Anticommutation bounds for the Kitaev–Ising model on a ring of 8

With Pauli matrices X, Y, Z on 8 sites, H is the sum of
−ZᵢZⱼ + 4XᵢXⱼ on i–j = 5–6, 7–8
−ZᵢZⱼ + 4YᵢYⱼ on i–j = 1–2, 3–4, 6–7
3ZᵢZⱼ on i–j = 1–8, 2–3, 4–5
Bound its lowest eigenvalue E₀.

Bounds, including those on the stars' eigenvalues, are rounded outwards (lower ones down, upper ones up). Percentages come from the printed bounds.

The 13 terms alone give E₀ ≥ −5×1 − 5×4 − 3×3 = −34. If strings P anticommute in pairs, (Σ cP)² = Σ c². Split H into such groups, and add up their minima:
  4X₅X₆ + 4Y₆Y₇ ≥ −√32
  4X₇X₈ + 3Z₁Z₈ ≥ −5
  4Y₁Y₂ + 3Z₂Z₃ ≥ −5
  4Y₃Y₄ + 3Z₄Z₅ ≥ −5
  the 5 terms left, one by one, ≥ −5
So E₀ ≥ −5×1 − √32 − 3×5 ≥ −25.657.

Halving some terms between two groups does better:
  −Z₅Z₆ + 2Y₆Y₇ ≥ −√5
  2X₅X₆ − Z₆Z₇ ≥ −√5
  2X₅X₆ + 2Y₆Y₇ ≥ −√8
  −Z₇Z₈ ≥ −1
  4X₇X₈ + 3Z₁Z₈ ≥ −5
  −Z₁Z₂ ≥ −1
  4Y₁Y₂ + 3Z₂Z₃ ≥ −5
  −Z₃Z₄ ≥ −1
  4Y₃Y₄ + 3Z₄Z₅ ≥ −5
So E₀ ≥ −2×√5 − √8 − 3×1 − 3×5 ≥ −25.301.

Or split H into stars, each with half of each of one site's bonds. Their lowest eigenvalues are at least −3.001 for {1…5,8} and −3.373 for {6,7}, so E₀ ≥ −24.752.

From above, take a stabilizer state with Z₅Z₆ = Z₇Z₈ = Z₁Z₂ = Z₃Z₄ = +1 and X₅X₆ = X₇X₈ = Y₁Y₂ = Y₃Y₄ = −1. The other 5 terms average 0, as each anticommutes with one of these (Z₆Z₇ with X₅X₆, Y₆Y₇ with Z₅Z₆, Z₁Z₈ with X₇X₈, Z₂Z₃ with Y₁Y₂, Z₄Z₅ with X₅X₆). So E₀ ≤ −4×4 − 4×1 = −20.

Diagonalization certifies −22.50548 ≤ E₀ ≤ −22.50547. Relative to that upper bound, the groups are 12% off, the stars 10% and the stabilizer state 11%. A moment bound minimizes ⟨H⟩ requiring only ⟨O†O⟩ ≥ 0, for O in the span of 1 and:
  the 24 single Paulis (26 moments after symmetry): E₀ ≥ −33.194, 47% off
  the 13 terms, knowing only which anticommute (Lovász): E₀ ≥ −24.804, 10% off
  the terms, with their true products (45 moments): E₀ ≥ −24.804, 10% off
  + all strings on a site or bond (118 moments): E₀ ≥ −22.892, 1.7% off
  + products of touching terms (180 moments): E₀ ≥ −22.582, 0.34% off
  + products of any two terms (361 moments, 0.2 s): E₀ ≥ −22.50548, <0.001% off

Uncertified means of each type of term:
term | Lovász | last relaxation | a ground state
ZZ on 5–6, 7–8 | 0.789 | 0.911 | 0.911
XX | −0.789 | −0.854 | −0.854
ZZ on 1–2, 3–4, 6–7 | 0.871 | 0.683 | 0.683
YY | −0.731 | −0.714 | −0.714
ZZ on 1–8, 2–3, 4–5 | −0.614 | −0.359 | −0.359